He⁺ in a spherical cavity with a screening cloud: hypervirial bounds

In atomic units, H = −½∇² − 2/r + 6 − 32r² acts in the 3D continuum region r < 0.25, with ψ = 0 at r = 0.25. The terms after the first two are the potential of a uniform cloud of charge −1 that fills the ball. Use moments of the density to locate E, the second level with ℓ = 0, and its force on the wall at r = R = 0.25, meaning −∂E/∂R at fixed potential. Levels are counted within that sector.

Bounds, including intermediate ones, are rounded outwards (lower ones down, upper ones up). Gaps come from the printed numbers.

With r = 0.25x and e = 0.125E, u = r × (radial function) obeys −u″ + Qu = eu, where Q = −1/x + 3/4 − (1/4)x². Let ∫u² dx = 1 and w = u′(1)². For g(0) = 0, the commutator with g∂ + ∂g gives ⟨Dg⟩ = g(1)w, where Dg = ½g‴ + 2(e − Q)g′ − Q′g. So
  g = x: w = 2e + ⟨1/x⟩ − 3/2 + ⟨x²⟩
  g = x²: w = 4e⟨x⟩ + 3 − 3⟨x⟩ + (3/2)⟨x³⟩
  g = x³: w = 6e⟨x²⟩ + 3 + 5⟨x⟩ − (9/2)⟨x²⟩ + 2⟨x⁴⟩
  g = x⁴: w = 8e⟨x³⟩ + 12⟨x⟩ + 7⟨x²⟩ − 6⟨x³⟩ + (5/2)⟨x⁵⟩
  g = x⁵: w = 10e⟨x⁴⟩ + 30⟨x²⟩ + 9⟨x³⟩ − (15/2)⟨x⁴⟩ + 3⟨x⁶⟩
  g = x⁶: w = 12e⟨x⁵⟩ + 60⟨x³⟩ + 11⟨x⁴⟩ − 9⟨x⁵⟩ + (7/2)⟨x⁷⟩
  g = x⁷: w = 14e⟨x⁶⟩ + 105⟨x⁴⟩ + 13⟨x⁵⟩ − (21/2)⟨x⁶⟩ + 4⟨x⁸⟩
If Dg > 0 inside and g(1) ≤ 0, the two sides have opposite signs, so no level has that e. Dg is linear in e, so checking two energies excludes all between. The windows below are placed knowing the levels, from local-energy bounds.

g = x − 16x² + 43x³ − 106x⁵ + 114x⁶ − 36x⁷ has g(1) = 0 and
  x·Dg = e(2x − 64x² + 258x³ − 1060x⁵ + 1368x⁶ − 504x⁷) + 1 + (159/2)x + 263x² − (6745/2)x³ + 5862x⁴ − 1645x⁵ − 1494x⁶ + 60x⁷ + 399x⁸ − 144x⁹.
At e = 15 that is 1 + (219/2)x − 697x² + (995/2)x³ + 5862x⁴ − 17545x⁵ + 19026x⁶ − 7500x⁷ + 399x⁸ − 144x⁹, which stays above 0.9 on 0 < x < 1, coming closest near x = 0.
At e = 21 that is 1 + (243/2)x − 1081x² + (4091/2)x³ + 5862x⁴ − 23905x⁵ + 27234x⁶ − 10524x⁷ + 399x⁸ − 144x⁹, which stays above 0.35 on 0 < x < 1, coming closest near x = 0.76.
This excludes 15 ≤ e ≤ 21.

g = x − 8x² − 22x³ + 191x⁴ − 371x⁵ + 290x⁶ − 81x⁷ has g(1) = 0 and
  x·Dg = e(2x − 32x² − 132x³ + 1528x⁴ − 3710x⁵ + 3480x⁶ − 1134x⁷) + 1 − (183/2)x + 2206x² − 9693x³ + 12903x⁴ − (5153/2)x⁵ − (6371/2)x⁶ − (525/2)x⁷ + 1015x⁸ − 324x⁹.
At e = 24 that is 1 − (87/2)x + 1438x² − 12861x³ + 49575x⁴ − (183233/2)x⁵ + (160669/2)x⁶ − (54957/2)x⁷ + 1015x⁸ − 324x⁹, which stays above 0.6 on 0 < x < 1, coming closest near x = 0.02.
At e = 26 that is 1 − (79/2)x + 1374x² − 13125x³ + 52631x⁴ − (198073/2)x⁵ + (174589/2)x⁶ − (59493/2)x⁷ + 1015x⁸ − 324x⁹, which stays above 0.3 on 0 < x < 1, coming closest near x = 0.24.
This excludes 24 ≤ e ≤ 26.

Local-energy bounds show that the second level is the only one between e = 26 and 61, with the next Δ ≈ 49.0 higher. For each degree of g, linear programs extend chains of excluded windows inwards from those two values until the steps become small, each aimed part of the way to the known level and checked exactly. On what is left, any g with g(1) = 1 puts w between the extremes of Dg.
degree | new windows | e ≥ | e ≤ | gap/Δ | w ≥ | w ≤ | seconds
4 | 0 | 26 | 61 | 0.71 | – | – | 0.05
6 | 0 | 26 | 61 | 0.71 | – | – | 0.07
8 | 1 | 29 | 61 | 0.65 | – | – | 0.1
10 | 3 | 35 | 61 | 0.53 | – | – | 0.2
12 | 18 | 36.8 | 38.8 | 0.041 | 75.6 | 80.9 | 0.7
14 | 20 | 36.96 | 37.67 | 0.014 | 75.8 | 77.9 | 1
16 | 13 | 36.98 | 37.45 | 0.0096 | 75.9 | 77.3 | 0.9
The best of these give 295.8 ≤ E ≤ 299.6, and the force w/(2R³) = w/0.03125 lies between 2428 and 2474.

The eigenfunction has e ≈ 37.01, ⟨1/x⟩ ≈ 3.170, ⟨x⟩ ≈ 0.5010 and ⟨x²⟩ ≈ 0.3225 (uncertified), so the first relation reads w ≈ 74.02 + 3.17 − 1.50 + 0.32 ≈ 76.0.